Levels of the one-dimensional well 1/(1 + x²)^(7/2), from integrals of the potential

On the whole line, H = −d²/dx² − g v(x), with v = 1/(1 + x²)^(7/2). Write its levels as −κ², with κ₁ > κ₂ > …. Bound κ₁ for g = 0.8, 3, 6.9, 12, 25 and 60, using only integrals of v and its derivatives. Relative errors are in brackets.

Bounds are rounded outwards (lower ones down, upper ones up). Percentages come from the printed numbers.

The Faddeev–Zakharov trace identities say that Σκ = I₁ + m₀, Σκ³ = I₃ − 3m₂, Σκ⁵ = I₅ + 5m₄ and Σκ⁷ = I₇ − 7m₆. The I are the Korteweg–de Vries integrals below, and mₙ = −∫₀^∞ kⁿ ln|t(k)| dk/π, where t is the transmission amplitude. Since |t| ≤ 1, the mₙ are moments of a positive measure, and dropping them gives bounds that alternate in direction.

Here v′ = −7x/(1 + x²)^(9/2) and v″ = 7(8x² − 1)/(1 + x²)^(11/2). Over the whole line, and enclosed in interval arithmetic,
∫v = 16/15 ≈ 1.0666667
∫v² = 231π/1024 ≈ 0.70869912
∫v³ = 131072/230945 ≈ 0.56754639
∫v⁴ = 1300075π/8388608 ≈ 0.486887225
∫v′² = 21021π/32768 ≈ 2.0153631
∫vv′² = 3670016/3187041 ≈ 1.1515434
∫v″² = 1702701π/262144 ≈ 20.405552

I₁ = (1/4)∫gv ≈ 0.26666667g
I₃ = (3/16)∫g²v² ≈ 0.13288109g²
I₅ = (5/32)∫(g³v³ − g²v′²/2) ≈ 0.088679123g³ − 0.15745024g²
I₇ = (35/256)∫(g⁴v⁴ − 2g³vv′² + g²v″²/5) ≈ 0.066566613g⁴ − 0.31487515g³ + 0.55796431g²

For g ≤ 6.9 there is exactly one level: I₁ > 0 requires one, a wall at x = 0 removes at most one, and a validated node count finds none on either side of it. So κ₁ lies above I₁ and I₅^(1/5) (if I₅ > 0), and below I₃^(1/3) and I₇^(1/7). Cauchy–Schwarz does better: m₂² ≤ m₀m₄ raises the lower bound, and m₄² ≤ m₂m₆ lowers the upper one. Errors are measured from the middle of the node count's interval.
- g = 0.8: the four integrals are about 0.213333, 0.0850439, −0.0553644 and 0.223147. So κ₁ is above 0.213 (40%), and below 0.440 (23%) and 0.808 (126%). Cauchy–Schwarz leaves 0.258 (28%) to 0.409 (14%), and node counting gives 0.3576 < κ₁ < 0.3577.
- g = 3: the four integrals are about 0.800000, 1.19593, 0.977284 and 1.91195. So κ₁ is above 0.80 (22%) and 0.995 (3.4%), and below 1.062 (3.1%) and 1.098 (6.6%). Cauchy–Schwarz leaves 1.009 (2.1%) to 1.0389 (0.84%), and node counting gives 1.03026 < κ₁ < 1.03027.
- g = 6.9: the four integrals are about 1.840000, 6.326469, 21.63568 and 74.01271. So κ₁ is above 1.8400 (0.51%) and 1.849413 (0.0012%), and below 1.849498 (0.0034%) and 1.849455 (0.0011%). Cauchy–Schwarz leaves 1.849414 (0.0011%) to 1.8494420 (0.00038%), and node counting gives 1.849434 < κ₁ < 1.849436.

With any number of levels, κ₁³ ≤ I₃, κ₁⁷ ≤ I₇ and κ₁² ≥ I₅/I₃. If κ₁³ has to exceed I₃/2, then κ₁⁵ + (I₃ − κ₁³)^(5/3) ≥ I₅ is stronger.
- g = 12: the four integrals are about 3.20000, 19.1349, 130.565 and 916.568. So κ₁ is below 2.675 (0.98%) and 2.64952 (0.014%), and above 2.612 (1.4%) and 2.6479 (0.047%). As I₁ exceeds the best upper bound, there are at least two levels. Node counting gives 2.649140 < κ₁ < 2.649141, and numerically κ ≈ 2.649 and 0.7672, whose cubes make up 99.5% of I₃.
- g = 25: the four integrals are about 6.66667, 83.0507, 1287.20 and 21431.4. So κ₁ is below 4.37 (5.4%) and 4.1565 (0.21%), and above 3.93 (5.3%) and 4.14711 (0.021%). As I₁ exceeds the best upper bound, there are at least two levels. Node counting gives 4.147972 < κ₁ < 4.147973, and numerically κ ≈ 4.1480, 2.2626 and 0.40142, whose cubes make up 99.96% of I₃.
- g = 60: the four integrals are about 16.0000, 478.372, 18587.9 and 796699. So κ₁ is below 7.83 (14%) and 6.97 (1.5%), and above 6.23 (9.2%) and 6.45 (6.0%). As I₁ exceeds twice the best upper bound, there are at least three levels. Node counting gives 6.864 < κ₁ < 6.865, and numerically κ ≈ 6.8641, 4.9810, 3.0894 and 1.2248, whose cubes make up 99.99% of I₃.